Closed-walk bounds for the Γ-matrix Kitaev model on a bond-depleted triangular lattice, K = (1, 1)

Spins 3/2, each with five anticommuting Hermitian matrices Γ that square to 1, sit on an infinite triangular lattice with 1/2 of its bonds removed. Its 2D cell has four sites (A1, A2, B1, B2), and B2(0,1) is B2 shifted by (0,1) cells. Each cell's six bonds form two symmetry classes:
class 1, K₁ = 1: A1–B1, A1–B2, A2–B1, A2–B2(0,1) (making chains)
class 2, K₂ = 1: A1–A2(−1,0), A1–A2(−1,−1) (making chains)
A site uses a different Γ for each of its bonds in H = Σ K ΓᵢΓⱼ. Bound the ground-state energy per site, e, without assuming a flux sector.

Bounds are rounded outwards (lower ones down, upper ones up), and any percentage after “over” down. Gaps come from the printed bounds.

Kitaev's mapping turns H into free Majorana fermions with conserved bond signs uᵢⱼ = −uⱼᵢ = ±1. For the best signs, e = −⟨|ε|⟩/2, averaged over the eigenvalues ε of Mᵢⱼ = iKuᵢⱼ. Row sums show |ε| ≤ 4. The moments μₙ = ⟨εⁿ⟩ count closed walks, and odd loops cancel against their reverses. Let w₁, w₂, w₃, w₄ be the mean product of iu around these loops, from −1 (π flux) to 1:
w₁: A1–B1–A2–A1(1,0)–A2(0,−1)–B2, two hexagons a cell
w₂: A1–B2–A2(0,−1)–A1(1,0)–A2–B2(0,1)–A1(0,1)–A2(−1,0), two octagons a cell
w₃: A1–B2–A2(0,−1)–A1(1,0)–A2–A1(1,1)–A2(0,1)–B1(0,1)–A1(0,1)–A2(−1,0), two decagons a cell
w₄: A1–B1–A2–A1(1,1)–B2(1,1)–A2(1,0)–B1(1,0)–A1(1,0)–A2(0,−1)–B2, two decagons a cell
With ΣK² = 4 at A1 and 2 at B1,
  μ₂ = 3
  μ₄ = 17
  μ₆ = 114 + 6w₁
  μ₈ = 825 + 112w₁ + 8w₂
  μ₁₀ = 6238 + 1470w₁ + 200w₂ + 10w₃ + 10w₄

Cauchy–Schwarz gives e ≥ −√μ₂/2 ≥ −0.8661. An even polynomial that touches t = |ε| from above at 1 and 3 uses more:
  171 + 235t² − 23t⁴ + t⁶ − 384t = (t − 1)²(t − 3)²(19 + 8t + t²) ≥ 0.
Averaging gives 384⟨|ε|⟩ ≤ 599 + 6w₁, which is at most 605, at w₁ = 1. So e ≥ −605/768 > −0.7878.

For a trial sector, take u = 1 along each bond as listed. Then w₁ = 1, w₂ = 1, w₃ = 1 and w₄ = 1, and this sector has μ₄ = 17 and μ₆ = 120. Hölder's inequality gives e ≤ −√(μ₂³/μ₄)/2 ≤ −0.6301, and polynomials under |ε| of degree 8, 12, 16 and 60 give −0.7031, −0.7243, −0.7324 and −0.7442. An uncertified band sum is −0.7457.

Any even polynomial above |ε| on [0, 4] bounds e from below once every loop is given its worst flux. A linear program picks one of each degree, and Sturm's theorem checks it. The last two columns describe the uncertified optimum, and like the gap they use the loop relations.
degree | loop types | e ≥ | with loop relations | relative gap to −0.7442 | touches at t | w₁, w₂, w₃, w₄
2 | 0 | −0.8661 | −0.8661 | 16% | 1.7 | –
4 | 0 | −0.8277 | −0.8277 | 11% | 1.5, 4.0 | –
6 | 1 | −0.7829 | −0.7829 | 5.2% | 1.1, 2.7 | 1
8 | 2 | −0.7788 | −0.7771 | 4.4% | 1.0, 2.6, 4.0 | 1, 1
10 | 4 | −0.7685 | −0.7652 | 2.8% | 0.8, 2.1, 3.0 | 1, 1, 1, 1
12 | 10 | −0.7674 | −0.7632 | 2.6% | 0.7, 2.0, 2.9, 4.0 | 1, 1, 1, 1
14 | 25 | −0.7653 | −0.7580 | 1.9% | 0.6, 1.6, 2.5, 3.1 | 1, 1, 1, 1
16 | 61 | −0.7651 | −0.7569 | 1.7% | 0.6, 1.6, 2.5, 3.1, 4.0 | 1, 1, 1, 1
Two loops of type 1 merge into one of type 2, whose sign is their product. That relation requires 2w₁ − w₂ ≤ 1. Without the relations, the optimum at degree 8 has w₁ = 1 and w₂ = −1, which makes the left side 3.

The best lower bound is the table's entry for degree 16 with loop relations, from a separate polynomial that isn't printed. So −0.7569 ≤ e ≤ −0.7442. At degree 16 with the loop relations, w₁ ≤ −0.43 would force e ≥ −0.7440, so over 28% of those hexagons have zero flux. The 0.0127 between the bounds is too wide for this energy argument to fix the sign of w₁, w₂ or w₃. Only w₁, w₂ and w₃ were tested in this way.